Testing twelve moments of five fermion modes

The c are fermion operators, and n = c†c. Does any state have these means?
  (a) ⟨n₁⟩ = 0.22, ⟨n₂⟩ = 0.38, ⟨n₃⟩ = 0.24, ⟨n₅⟩ = 0.64, ⟨n₁n₃⟩ = 0.04, ⟨n₂n₃⟩ = 0.04, ⟨n₄n₅⟩ = 0.24, ⟨c†₂c₃⟩ = 0, ⟨n₁c†₂c₃⟩ = 0, ⟨n₁c†₄c₅⟩ = 0.16, ⟨n₃c†₄c₅⟩ = −0.1, ⟨c†₂c†₄c₅c₃⟩ = −0.32
  (b) ⟨n₁⟩ = 0.54, ⟨n₂⟩ = 0.5, ⟨n₃⟩ = 0.58, ⟨n₅⟩ = 0.5, ⟨n₁n₃⟩ = 0.52, ⟨n₂n₃⟩ = 0.26, ⟨n₄n₅⟩ = 0.16, ⟨c†₂c₃⟩ = 0.16, ⟨n₁c†₂c₃⟩ = 0.16, ⟨n₁c†₄c₅⟩ = 0.16, ⟨n₃c†₄c₅⟩ = −0.12, ⟨c†₂c†₄c₅c₃⟩ = 0.02
  (c) ⟨n₁⟩ = 0.85, ⟨n₂⟩ = 0.65, ⟨n₃⟩ = 0.55, ⟨n₅⟩ = 0.35, ⟨n₁n₃⟩ = 0.2, ⟨n₂n₃⟩ = 0.2, ⟨n₄n₅⟩ = 0.15, ⟨c†₂c₃⟩ = 0.2, ⟨n₁c†₂c₃⟩ = 0.2, ⟨n₁c†₄c₅⟩ = 0.1, ⟨n₃c†₄c₅⟩ = 0.15, ⟨c†₂c†₄c₅c₃⟩ = −0.2
  (d) ⟨n₁⟩ = 0.18, ⟨n₂⟩ = 0.14, ⟨n₃⟩ = 0.1, ⟨n₅⟩ = 0.72, ⟨n₁n₃⟩ = 0.04, ⟨n₂n₃⟩ = 0.1, ⟨n₄n₅⟩ = 0.26, ⟨c†₂c₃⟩ = −0.02, ⟨n₁c†₂c₃⟩ = 0.06, ⟨n₁c†₄c₅⟩ = 0.2, ⟨n₃c†₄c₅⟩ = 0.2, ⟨c†₂c†₄c₅c₃⟩ = 0.1

(a) For A = x₁·n₁ + x₂·c†₃c₂ + x₃·n₃ + x₄·c†₄c₅ with real x, every state has ⟨A†A⟩ = xᵀMx ≥ 0 (the G condition). Here Mᵢⱼ is the real part of ⟨Oᵢ†Oⱼ⟩, for the operators O in A. The given means are real, so the adjoint of each operator has the same mean:
  M₁₁ = ⟨n₁⟩; M₁₂ = ⟨n₁c†₂c₃⟩; M₁₃ = ⟨n₁n₃⟩; M₁₄ = ⟨n₁c†₄c₅⟩
  M₂₂ = ⟨n₂⟩ − ⟨n₂n₃⟩; M₂₃ = ⟨c†₂c₃⟩; M₂₄ = ⟨c†₂c†₄c₅c₃⟩
  M₃₃ = ⟨n₃⟩; M₃₄ = ⟨n₃c†₄c₅⟩
  M₄₄ = ⟨n₅⟩ − ⟨n₄n₅⟩
With the given numbers, M = [[0.22, 0, 0.04, 0.16], [0, 0.34, 0, −0.32], [0.04, 0, 0.24, −0.1], [0.16, −0.32, −0.1, 0.4]]. No principal 2 × 2 minor is negative. Completing squares,
  50xᵀMx = (1/17)(17x₂ − 16x₄)² + (1/11)(11x₁ + 2x₃ + 8x₄)² + (1/1408)(128x₃ − 71x₄)² − (9699/2176)x₄².

The squared forms are independent, so a negative coefficient makes xᵀMx negative for some x, and no state has these means. For example, A = n₁ − n₃ − 2c†₃c₂ − 2c†₄c₅ demands ⟨n₁⟩ + 4⟨n₂⟩ + ⟨n₃⟩ + 4⟨n₅⟩ + 4⟨c†₂c₃⟩ − 2⟨n₁n₃⟩ − 4⟨n₂n₃⟩ − 4⟨n₄n₅⟩ − 4⟨n₁c†₂c₃⟩ − 4⟨n₁c†₄c₅⟩ + 4⟨n₃c†₄c₅⟩ + 8⟨c†₂c†₄c₅c₃⟩ ≥ 0, but 0.22 + 4·0.38 + 0.24 + 4·0.64 − 2·0.04 − 4·0.04 − 4·0.24 − 4·0.16 + 4·(−0.1) + 8·(−0.32) = −0.26.

(b) With the given numbers, M = [[0.54, 0.16, 0.52, 0.16], [0.16, 0.24, 0.16, 0.02], [0.52, 0.16, 0.58, −0.12], [0.16, 0.02, −0.12, 0.34]]. Completing squares,
  50xᵀMx = (1/12)(8x₁ + 12x₂ + 8x₃ + x₄)² + (1/195)(65x₁ + 62x₃ + 22x₄)² + (1/16705)(257x₃ − 888x₄)² − (33687/1028)x₄².

No state has these means: A = n₁ − n₃ − c†₄c₅ demands ⟨n₁⟩ + ⟨n₃⟩ + ⟨n₅⟩ − 2⟨n₁n₃⟩ − ⟨n₄n₅⟩ − 2⟨n₁c†₄c₅⟩ + 2⟨n₃c†₄c₅⟩ ≥ 0, but 0.54 + 0.58 + 0.5 − 2·0.52 − 0.16 − 2·0.16 + 2·(−0.12) = −0.14.

(c) With the given numbers, M = [[0.85, 0.2, 0.2, 0.1], [0.2, 0.45, 0.2, −0.2], [0.2, 0.2, 0.55, 0.15], [0.1, −0.2, 0.15, 0.2]]. Completing squares,
  20xᵀMx = (1/4)(2x₁ − 4x₂ + 3x₃ + 4x₄)² + (1/5)(6x₁ + 5x₂ + 7x₃)² + (1/880)(88x₁ − 59x₃)² − (881/176)x₃².

No state has these means: A = n₁ + n₃ − 2c†₃c₂ − 3c†₄c₅ demands ⟨n₁⟩ + 4⟨n₂⟩ + ⟨n₃⟩ + 9⟨n₅⟩ − 4⟨c†₂c₃⟩ + 2⟨n₁n₃⟩ − 4⟨n₂n₃⟩ − 9⟨n₄n₅⟩ − 4⟨n₁c†₂c₃⟩ − 6⟨n₁c†₄c₅⟩ − 6⟨n₃c†₄c₅⟩ + 12⟨c†₂c†₄c₅c₃⟩ ≥ 0, but 0.85 + 4·0.65 + 0.55 + 9·0.35 − 4·0.2 + 2·0.2 − 4·0.2 − 9·0.15 − 4·0.2 − 6·0.1 − 6·0.15 + 12·(−0.2) = −0.1.

(d) With the given numbers, M = [[0.18, 0.06, 0.04, 0.2], [0.06, 0.04, −0.02, 0.1], [0.04, −0.02, 0.1, 0.2], [0.2, 0.1, 0.2, 0.46]]. Completing squares,
  50xᵀMx = (1/2)(3x₁ + 2x₂ − x₃ + 5x₄)² + (1/18)(9x₁ + 7x₃ + 5x₄)² + (1/144)(16x₃ + 95x₄)² − (857/16)x₄².

No state has these means: A = n₃ + c†₃c₂ − c†₄c₅ demands ⟨n₂⟩ + ⟨n₃⟩ + ⟨n₅⟩ + 2⟨c†₂c₃⟩ − ⟨n₂n₃⟩ − ⟨n₄n₅⟩ − 2⟨n₃c†₄c₅⟩ − 2⟨c†₂c†₄c₅c₃⟩ ≥ 0, but 0.14 + 0.1 + 0.72 + 2·(−0.02) − 0.1 − 0.26 − 2·0.2 − 2·0.1 = −0.04.